The form factor and kinetic energy of a donor at the centre of a harmonic dot, for l = 2

One particle moves in the 3D continuum with H = −½∇² + V, where V = −1/r + r²/8. Its lowest state with angular momentum l = 2 is ψ, with energy E₀. Enclose the form factor F = ⟨sin(qr)/(qr)⟩ at q = 1/2 and the kinetic energy ⟨T⟩, using trial functions that are r² exp(−κr) times a polynomial of n terms. Bounds are rounded outwards. Widths are taken from the printed bounds; other table entries, intermediate steps and diagnostics use unrounded values.

The bound τ is rounded up, except where it multiplies another number. The table's energies E and the margin after “within” are rounded up too.

As r² is convex in 1/r, it lies above its tangent at r = 8/3, 64/3 − 1024/(27r). So V ≥ 8/3 − 155/(27r), and the second l = 2 level is at least β = 8/3 − (155/27)²/32 = 38183/23328 ≈ 1.636.

Take the radial trial function φ = (1 − 10r)g, with g = r² exp(−2r). Averages over the density g²r² are [rᵏ] = (k + 6)!/(720×4ᵏ). Hφ = hg, with h = 35/r − 72 + 20r + r²/8 − 5r³/4. The squared norm is 1 − 35 + 350 = 316, while [(1 − 10r)h] = 70/3 − 422 + 1295 − 11193/16 − 315/16 + 7875/32 = 40625/96 ≈ 423.177 and [h²] ≈ 593.069. So E ≈ 1.3392, which before rounding leaves the variance σ² ≈ 0.083429. By Temple and Eckart, φ's angle to ψ has tan θ ≤ τ = σ/(β − E) = 0.28884/0.29762 ≈ 0.9705.

Expanding ⟨ψ|A|φ⟩ about either state shows that their means differ by at most τ(Δ + Δ_ψ), where Δ and Δ_ψ are the standard deviations of A in φ and ψ. For A = sin(r/2)/(r/2), φ has ⟨A⟩ ≈ 0.7841 and ⟨A²⟩ ≈ 0.63149, so Δ = 0.1291. The gap limits ψ's spread: Aψ's excited part has the energy ½⟨A′²⟩, so Δ_ψ² ≤ ⟨A′²⟩/(2(β − E)) ≤ 0.3241², as |A′| ≤ 1/4. So ⟨A⟩ ≤ 0.7841 + 0.9705×(0.1291 + 0.3241) ≈ 1.224, and likewise ⟨A⟩ ≥ 0.344. Trivially, also ⟨A⟩ ≤ 1.

Take A = T. For l = 2, the kinetic energy T obeys T/2 − 1/r ≥ −1/9, so T ≤ 2(H + 1/9). The error δ = φ − ψ cos θ has ‖δ‖² ≤ τ²/(1 + τ²) = 0.4851 and, by Temple, ⟨δ|H − E₀|δ⟩ = E − E₀ ≤ σ²/(β − E) = 0.2804. So ⟨δ|T|δ⟩ ≤ 2(0.280 + 0.485×1.450) ≈ 1.97. In φ, ⟨A⟩ = 88/79 ≈ 1.114, and since √⟨A⟩ is a norm, cos θ √⟨A⟩ in ψ is within 1.41 of 1.055. That gives [0.0, 11.8].

Each row takes the round κ with the least τ, in a range set by a numerical estimate of ⟨r⟩, with round coefficients up to n = 2 and Ritz vectors beyond, all evaluated in exact rationals. The times leave out the search:
n | κ | ms | E | σ | τ | F in φ | in ψ | ⟨T⟩ in φ | in ψ
1 | 7/5 | 0.3 | 1.40620 | 0.513 | 2.23 | 0.7411 | [−0.46, 1.00] | 0.9800 | [0.0, 60.4]
2 | 2 | 0.5 | 1.33917 | 0.289 | 0.971 | 0.7841 | [0.34, 1.00] | 1.114 | [0.0, 11.8]
3 | 9/4 | 1 | 1.31815 | 0.154 | 0.485 | 0.7610 | [0.545, 0.977] | 0.9759 | [0.02, 4.10]
4 | 8/3 | 2 | 1.31102 | 0.0898 | 0.276 | 0.7658 | [0.646, 0.886] | 0.9901 | [0.24, 2.41]
6 | 8/3 | 2 | 1.30826 | 0.0306 | 0.0931 | 0.7681 | [0.728, 0.808] | 0.9983 | [0.68, 1.39]
8 | 8/3 | 4 | 1.30818 | 0.00817 | 0.0249 | 0.7681 | [0.757, 0.779] | 0.9985 | [0.90, 1.10]
12 | 11/3 | 6 | 1.30818 | 0.000397 | 0.00121 | 0.7681 | [0.7675, 0.7687] | 0.9985 | [0.9939, 1.0031]

The last intervals are 0.16% and 0.92% of their middles wide. Finite differences (uncertified) give F = 0.7681 and ⟨T⟩ = 0.9985, and the rest of the spectrum from 2.34, so β keeps 32% of the gap. The worked φ's true tan θ is 0.13, against 0.98. For F, the true Δ_ψ is 0.117, against the last row's bound of 0.309.